Bazley's projection for a perturbed oscillator in two dimensions

(a) A particle in two dimensions has H = −∇² + V with V = V₀ + P, V₀ = 4r² and P = 4/(r² + 1)² (ħ²/2m = 1). E₀ is its lowest energy. Bound E₀ from below using only matrix elements of 1/P.
(b) As in (a), with P = 4/(r² + 2)².
(c) As in (a), with P = 4/(r² + 4)².

Bounds are rounded outwards (lower ones down, upper ones up). Gaps and percentages come from the rounded numbers as printed.

(a) The ground state has no node, so work among radial states. Here ∇²ψ = ψ″ + ψ′/r, with weight r.

With V₀ alone the levels are eₙ = 2(4n + 2), so E₀ ≥ 4. As P > 0, Cauchy–Schwarz gives P ≥ Σ|φᵢ⟩(M⁻¹)ᵢⱼ⟨φⱼ| over the first few eigenfunctions, with Mᵢⱼ = (φᵢ, φⱼ/P). This leaves all other levels unmoved. Here 1/P = r⁴/4 + r²/2 + 1/4. In units of ‖φ₀‖², integrals are averages over e^(−2r²), with ⟨rⁿ⁺²⟩/⟨rⁿ⟩ = (n + 2)/4.

Start with φ₀ = e^(−r²):
  M₀₀ = ⟨1/4 + r²/2 + r⁴/4⟩ = 1/4 + 1/4 + 1/8 = 5/8
The lowest level moves to 4 + 8/5 = 28/5, which is under e₁ = 12 and so bounds E₀.

Add φ₁ = (1 − 2r²)e^(−r²), of energy 12 and squared norm 1:
  M₀₁ = ⟨1/4 − 3r⁴/4 − r⁶/2⟩ = 1/4 − 3/8 − 3/8 = −1/2
  M₁₁ = ⟨1/4 − r²/2 − 3r⁴/4 + r⁶ + r⁸⟩ = 1/4 − 1/4 − 3/8 + 3/4 + 3/2 = 15/8
On this span the operator is diag(e) + M⁻¹diag(‖φ‖²) = [[356/59, 32/59], [32/59, 748/59]]. Its characteristic equation 59E² − 1104E + 4496 = 0 has no root below 5.98, which is under e₂ = 20 and so bounds E₀.

Add φ₂ = (1 − 4r² + 2r⁴)e^(−r²), of energy 20 and squared norm 1:
  M₀₂ = ⟨1/4 − r²/2 − 5r⁴/4 + r⁸/2⟩ = 1/4 − 1/4 − 5/8 + 3/4 = 1/8
  M₁₂ = ⟨1/4 − r² − r⁴/4 + 5r⁶/2 + r⁸/2 − r¹⁰⟩ = 1/4 − 1/2 − 1/8 + 15/8 + 3/4 − 15/4 = −3/2
  M₂₂ = ⟨1/4 − 3r²/2 + 5r⁴/4 + 4r⁶ − 2r⁸ − 2r¹⁰ + r¹²⟩ = 1/4 − 3/4 + 5/8 + 3 − 3 − 15/2 + 45/4 = 31/8
On this span the operator is diag(e) + M⁻¹diag(‖φ‖²) = [[3664/595, 64/85, 132/595], [64/85, 1108/85, 32/85], [132/595, 32/85, 12136/595]]. Its characteristic equation 595E³ − 23556E² + 280240E − 966464 = 0 has no root below 6.074, which is under e₃ = 28 and so bounds E₀.

Upper bound. Take ψ = (1 + r²)φ with φ = e^(−4r²/3), where the prefactor cancels the denominator of P. Averaging over the normalized φ², ⟨rⁿ⁺²⟩/⟨rⁿ⟩ = 3(n + 2)/16, so ⟨r²⟩ = 3/8, ⟨r⁴⟩ = 9/32 and ⟨r⁶⟩ = 81/256. Then
  norm = ⟨r⁴ + 2r² + 1⟩ = 9/32 + 3/4 + 1 = 65/32
  kinetic = ⟨64r⁶/9 + 32r⁴/9 + 4r²/9⟩ = 9/4 + 1 + 1/6 = 41/12
  potential = ⟨4r⁶ + 8r⁴ + 4r² + 4⟩ = 81/64 + 9/4 + 3/2 + 4 = 577/64
and E₀ ≤ (41/12 + 577/64)/(65/32) = 2387/390 < 6.121.

So 6.074 ≤ E₀ ≤ 6.121, a gap of 2.2% of the shift that P causes (2.10). Numerically (uncertified) E₀ ≈ 6.1042. On the same scale the lower bounds 4.000, 5.600, 5.980 and 6.074 miss it by 100%, 24%, 5.9% and 1.4%, and the upper by 0.80%.

(b) With V₀ alone the levels are eₙ = 2(4n + 2), so E₀ ≥ 4. Here 1/P = r⁴/4 + r² + 1.

Start with φ₀ = e^(−r²):
  M₀₀ = ⟨1 + r² + r⁴/4⟩ = 1 + 1/2 + 1/8 = 13/8
The lowest level moves to 4 + 8/13 = 60/13, which is under e₁ = 12 and so bounds E₀.

Add φ₁ = (1 − 2r²)e^(−r²), of energy 12 and squared norm 1:
  M₀₁ = ⟨1 − r² − 7r⁴/4 − r⁶/2⟩ = 1 − 1/2 − 7/8 − 3/8 = −3/4
  M₁₁ = ⟨1 − 3r² + r⁴/4 + 3r⁶ + r⁸⟩ = 1 − 3/2 + 1/8 + 9/4 + 3/2 = 27/8
On this span the operator is diag(e) + M⁻¹diag(‖φ‖²) = [[164/35, 16/105], [16/105, 3884/315]]. Its characteristic equation 315E² − 5360E + 18192 = 0 has no root below 4.682, which is under e₂ = 20 and so bounds E₀.

Add φ₂ = (1 − 4r² + 2r⁴)e^(−r²), of energy 20 and squared norm 1:
  M₀₂ = ⟨1 − 3r² − 7r⁴/4 + r⁶ + r⁸/2⟩ = 1 − 3/2 − 7/8 + 3/4 + 3/4 = 1/8
  M₁₂ = ⟨1 − 5r² + 17r⁴/4 + 9r⁶/2 − 3r⁸/2 − r¹⁰⟩ = 1 − 5/2 + 17/8 + 27/8 − 9/4 − 15/4 = −2
  M₂₂ = ⟨1 − 7r² + 49r⁴/4 + 2r⁶ − 7r⁸ + r¹²⟩ = 1 − 7/2 + 49/8 + 3/2 − 21/2 + 45/4 = 47/8
On this span the operator is diag(e) + M⁻¹diag(‖φ‖²) = [[27336/5821, 1064/5821, 276/5821], [1064/5821, 72292/5821, 808/5821], [276/5821, 808/5821, 117680/5821]]. Its characteristic equation 5821E³ − 217308E² + 2353296E − 6858688 = 0 has no root below 4.6916, which is under e₃ = 28 and so bounds E₀.

Upper bound. Take ψ = (2 + r²)φ with φ = e^(−4r²/3), where the prefactor cancels the denominator of P. Averaging over the normalized φ², ⟨rⁿ⁺²⟩/⟨rⁿ⟩ = 3(n + 2)/16, so ⟨r²⟩ = 3/8, ⟨r⁴⟩ = 9/32 and ⟨r⁶⟩ = 81/256. Then
  norm = ⟨r⁴ + 4r² + 4⟩ = 9/32 + 3/2 + 4 = 185/32
  kinetic = ⟨64r⁶/9 + 160r⁴/9 + 100r²/9⟩ = 9/4 + 5 + 25/6 = 137/12
  potential = ⟨4r⁶ + 16r⁴ + 16r² + 4⟩ = 81/64 + 9/2 + 6 + 4 = 1009/64
and E₀ ≤ (137/12 + 1009/64)/(185/32) = 5219/1110 < 4.7019.

So 4.6916 ≤ E₀ ≤ 4.7019, a gap of 1.5% of the shift that P causes (0.694). Numerically (uncertified) E₀ ≈ 4.69352. On the same scale the lower bounds 4.0000, 4.6153, 4.6820 and 4.6916 miss it by 100%, 11%, 1.7% and 0.28%, and the upper by 1.2%.

(c) With V₀ alone the levels are eₙ = 2(4n + 2), so E₀ ≥ 4. Here 1/P = r⁴/4 + 2r² + 4.

Start with φ₀ = e^(−r²):
  M₀₀ = ⟨4 + 2r² + r⁴/4⟩ = 4 + 1 + 1/8 = 41/8
The lowest level moves to 4 + 8/41 = 172/41, which is under e₁ = 12 and so bounds E₀.

Add φ₁ = (1 − 2r²)e^(−r²), of energy 12 and squared norm 1:
  M₀₁ = ⟨4 − 6r² − 15r⁴/4 − r⁶/2⟩ = 4 − 3 − 15/8 − 3/8 = −5/4
  M₁₁ = ⟨4 − 14r² + 33r⁴/4 + 7r⁶ + r⁸⟩ = 4 − 7 + 33/8 + 21/4 + 3/2 = 63/8
On this span the operator is diag(e) + M⁻¹diag(‖φ‖²) = [[10436/2483, 80/2483], [80/2483, 30124/2483]]. Its characteristic equation 2483E² − 40560E + 126608 = 0 has no root below 4.20284, which is under e₂ = 20 and so bounds E₀.

Upper bound. Take ψ = (4 + r²)φ with φ = e^(−6r²/5), where the prefactor cancels the denominator of P. Averaging over the normalized φ², ⟨rⁿ⁺²⟩/⟨rⁿ⟩ = 5(n + 2)/24, so ⟨r²⟩ = 5/12, ⟨r⁴⟩ = 25/72 and ⟨r⁶⟩ = 125/288. Then
  norm = ⟨r⁴ + 8r² + 16⟩ = 25/72 + 10/3 + 16 = 1417/72
  kinetic = ⟨144r⁶/25 + 912r⁴/25 + 1444r²/25⟩ = 5/2 + 38/3 + 361/15 = 1177/30
  potential = ⟨4r⁶ + 32r⁴ + 64r² + 4⟩ = 125/72 + 100/9 + 80/3 + 4 = 3133/72
and E₀ ≤ (1177/30 + 3133/72)/(1417/72) = 29789/7085 < 4.20452.

So 4.20284 ≤ E₀ ≤ 4.20452, a gap of 0.83% of the shift that P causes (0.203). Numerically (uncertified) E₀ ≈ 4.203365. On the same scale the lower bounds 4.00000, 4.19512 and 4.20284 miss it by 100%, 4.1% and 0.26%, and the upper by 0.57%.